Keeping one direction of a positive remainder for a sech-type well in four-dimensional hyperbolic space

(a) A particle in four-dimensional hyperbolic space of curvature −1 has H = −∇² + V with V = −6 sech²r − 8 sech⁴r (ħ²/2m = 1), where r is the distance from a fixed point. E₀ is its lowest energy. Compare V with a solvable potential, then improve that bound by the Cauchy–Schwarz inequality.
(b) As in (a), with V = −6 sech²r − 12 sech⁴r.
(c) As in (a), with V = −6 sech²r − 36 sech⁴r.

Bounds are rounded outwards (lower ones down, upper ones up). Percentages come from the rounded numbers as printed.

(a) The ground state has no node, so work among radial states. Here ∇²ψ = ψ″ + 3ψ′ coth r, with weight sinh³r. Put y = sech²r ∈ (0, 1], so that y′ = −2y tanh r, tanh²r = 1 − y and V = −6y − 8y².

With the Pöschl–Teller potential V₀ = −63y/4, H₀ has levels eₙ = 9/4 − (2 − 2n)² for n < 1, and a continuum from 9/4. It has φ = (sech r)^(7/2) at energy e₀ = −7/4 and a gap Δ = 4 above it. The remainder P = V − V₀ is nonnegative,
  V − V₀ = 39y/4 − 8y² = y(39/4 − 8y) ≥ 0
and dropping it gives E₀ ≥ −7/4.

Keep instead P ≥ |Pφ⟩⟨Pφ|/⟨P⟩ and H₀ ≥ e₀ + Δ(1 − |φ⟩⟨φ|). Their sum exceeds e₀ by at least the lower eigenvalue δ of a 2 × 2 matrix on the span of φ and Pφ, with trace Δ + ⟨P²⟩/⟨P⟩ and determinant Δ⟨P⟩. Averaging over the normalized φ², ⟨yⁿ⁺¹⟩/⟨yⁿ⟩ = (n + 2)/(n + 4), so ⟨y⟩ = 1/2, ⟨y²⟩ = 3/10, ⟨y³⟩ = 1/5 and ⟨y⁴⟩ = 1/7. Then
  ⟨P⟩ = ⟨39y/4 − 8y²⟩ = 39/8 − 12/5 = 99/40
  ⟨P²⟩ = ⟨1521y²/16 − 156y³ + 64y⁴⟩ = 4563/160 − 156/5 + 64/7 = 7237/1120
  trace = 4 + (7237/1120)/(99/40) = 18325/2772 and determinant = 99/10
so E₀ ≥ −7/4 + δ = −7/4 + 18325/5544 − √((18325/5544)² − 99/10) > 0.542. From above, φ itself gives E₀ ≤ −7/4 + 99/40 = 29/40 = 0.725.

Take ψ = (1 + 3y/2)φ with φ = (sech r)^(5/2), so that ψ′/φ = (−5/2 − 27y/4) tanh r. Averaging over the normalized φ², ⟨yⁿ⁺¹⟩/⟨yⁿ⟩ = (n + 1)/(n + 3), so ⟨y⟩ = 1/3, ⟨y²⟩ = 1/6, ⟨y³⟩ = 1/10 and ⟨y⁴⟩ = 1/15. Then
  norm = ⟨1 + 3y + 9y²/4⟩ = 1 + 1 + 3/8 = 19/8
  kinetic = ⟨25/4 + 55y/2 + 189y²/16 − 729y³/16⟩ = 25/4 + 55/6 + 63/32 − 729/160 = 3079/240
  potential = ⟨−6y − 26y² − 75y³/2 − 18y⁴⟩ = −2 − 13/3 − 15/4 − 6/5 = −677/60
and E₀ ≤ (3079/240 − 677/60)/(19/8) = 371/570 < 0.651.

So 0.542 ≤ E₀ ≤ 0.651, a gap of 6.8% of the binding energy (1.61 below the continuum at 9/4). Numerically (uncertified) E₀ ≈ 0.6440. On the same scale the lower bounds −1.750 and 0.542 miss it by 149% and 6.3%, and the upper bounds 0.725 and 0.651 by 5.0% and 0.43%. The projection recovers 96% of what dropping P lost.

(b) Put y = sech²r ∈ (0, 1], so that y′ = −2y tanh r, tanh²r = 1 − y and V = −6y − 12y².

With the Pöschl–Teller potential V₀ = −20y, H₀ has levels eₙ = 9/4 − (5/2 − 2n)² for n < 5/4, and a continuum from 9/4. It has φ = sech⁴r at energy e₀ = −4 and a gap Δ = 6 above it. The remainder P = V − V₀ is nonnegative,
  V − V₀ = 14y − 12y² = y(14 − 12y) ≥ 0
and dropping it gives E₀ ≥ −4.

Averaging over the normalized φ², ⟨yⁿ⁺¹⟩/⟨yⁿ⟩ = (2n + 5)/(2n + 9), so ⟨y⟩ = 5/9, ⟨y²⟩ = 35/99, ⟨y³⟩ = 35/143 and ⟨y⁴⟩ = 7/39. Then
  ⟨P⟩ = ⟨14y − 12y²⟩ = 70/9 − 140/33 = 350/99
  ⟨P²⟩ = ⟨196y² − 336y³ + 144y⁴⟩ = 6860/99 − 11760/143 + 336/13 = 16604/1287
  trace = 6 + (16604/1287)/(350/99) = 3136/325 and determinant = 700/33
so E₀ ≥ −4 + δ = −4 + 1568/325 − √((1568/325)² − 700/33) > −0.613. From above, φ itself gives E₀ ≤ −4 + 350/99 = −46/99 < −0.464.

Take ψ = (1 + y)φ with φ = sech³r, so that ψ′/φ = (−3 − 5y) tanh r. Averaging over the normalized φ², ⟨yⁿ⁺¹⟩/⟨yⁿ⟩ = (2n + 3)/(2n + 7), so ⟨y⟩ = 3/7, ⟨y²⟩ = 5/21, ⟨y³⟩ = 5/33 and ⟨y⁴⟩ = 15/143. Then
  norm = ⟨1 + 2y + y²⟩ = 1 + 6/7 + 5/21 = 44/21
  kinetic = ⟨9 + 21y − 5y² − 25y³⟩ = 9 + 9 − 25/21 − 125/33 = 3008/231
  potential = ⟨−6y − 24y² − 30y³ − 12y⁴⟩ = −18/7 − 40/7 − 50/11 − 180/143 = −14104/1001
and E₀ ≤ (3008/231 − 14104/1001)/(44/21) = −802/1573 < −0.509.

So −0.613 ≤ E₀ ≤ −0.509, a gap of 3.8% of the binding energy (2.77 below the continuum at 9/4). Numerically (uncertified) E₀ ≈ −0.5197. On the same scale the lower bounds −4.000 and −0.613 miss it by 126% and 3.4%, and the upper bounds −0.464 and −0.509 by 2.0% and 0.39%. The projection recovers 97% of what dropping P lost.

(c) Put y = sech²r ∈ (0, 1], so that y′ = −2y tanh r, tanh²r = 1 − y and V = −6y − 36y².

With the Pöschl–Teller potential V₀ = −195y/4, H₀ has levels eₙ = 9/4 − (5 − 2n)² for n < 5/2, and a continuum from 9/4. It has φ = (sech r)^(13/2) at energy e₀ = −91/4 and a gap Δ = 16 above it. The remainder P = V − V₀ is nonnegative,
  V − V₀ = 171y/4 − 36y² = y(171/4 − 36y) ≥ 0
and dropping it gives E₀ ≥ −91/4.

Averaging over the normalized φ², ⟨yⁿ⁺¹⟩/⟨yⁿ⟩ = (n + 5)/(n + 7), so ⟨y⟩ = 5/7, ⟨y²⟩ = 15/28, ⟨y³⟩ = 5/12 and ⟨y⁴⟩ = 1/3. Then
  ⟨P⟩ = ⟨171y/4 − 36y²⟩ = 855/28 − 135/7 = 45/4
  ⟨P²⟩ = ⟨29241y²/16 − 3078y³ + 1296y⁴⟩ = 438615/448 − 2565/2 + 432 = 57591/448
  trace = 16 + (57591/448)/(45/4) = 15359/560 and determinant = 180
so E₀ ≥ −91/4 + δ = −91/4 + 15359/1120 − √((15359/1120)² − 180) > −11.876. From above, φ itself gives E₀ ≤ −91/4 + 45/4 = −23/2 = −11.5.

Take ψ = (1 + 5y/2)φ with φ = (sech r)^(11/2), so that ψ′/φ = (−11/2 − 75y/4) tanh r. Averaging over the normalized φ², ⟨yⁿ⁺¹⟩/⟨yⁿ⟩ = (n + 4)/(n + 6), so ⟨y⟩ = 2/3, ⟨y²⟩ = 10/21, ⟨y³⟩ = 5/14 and ⟨y⁴⟩ = 5/18. Then
  norm = ⟨1 + 5y + 25y²/4⟩ = 1 + 10/3 + 125/42 = 307/42
  kinetic = ⟨121/4 + 176y + 2325y²/16 − 5625y³/16⟩ = 121/4 + 352/3 + 3875/56 − 28125/224 = 61301/672
  potential = ⟨−6y − 66y² − 435y³/2 − 225y⁴⟩ = −4 − 220/7 − 2175/28 − 125/2 = −4917/28
and E₀ ≤ (61301/672 − 4917/28)/(307/42) = −56707/4912 < −11.544.

So −11.876 ≤ E₀ ≤ −11.544, a gap of 2.4% of the binding energy (13.8 below the continuum at 9/4). Numerically (uncertified) E₀ ≈ −11.5627. On the same scale the lower bounds −22.750 and −11.876 miss it by 81% and 2.3%, and the upper bounds −11.500 and −11.544 by 0.45% and 0.14%. The projection recovers 97% of what dropping P lost.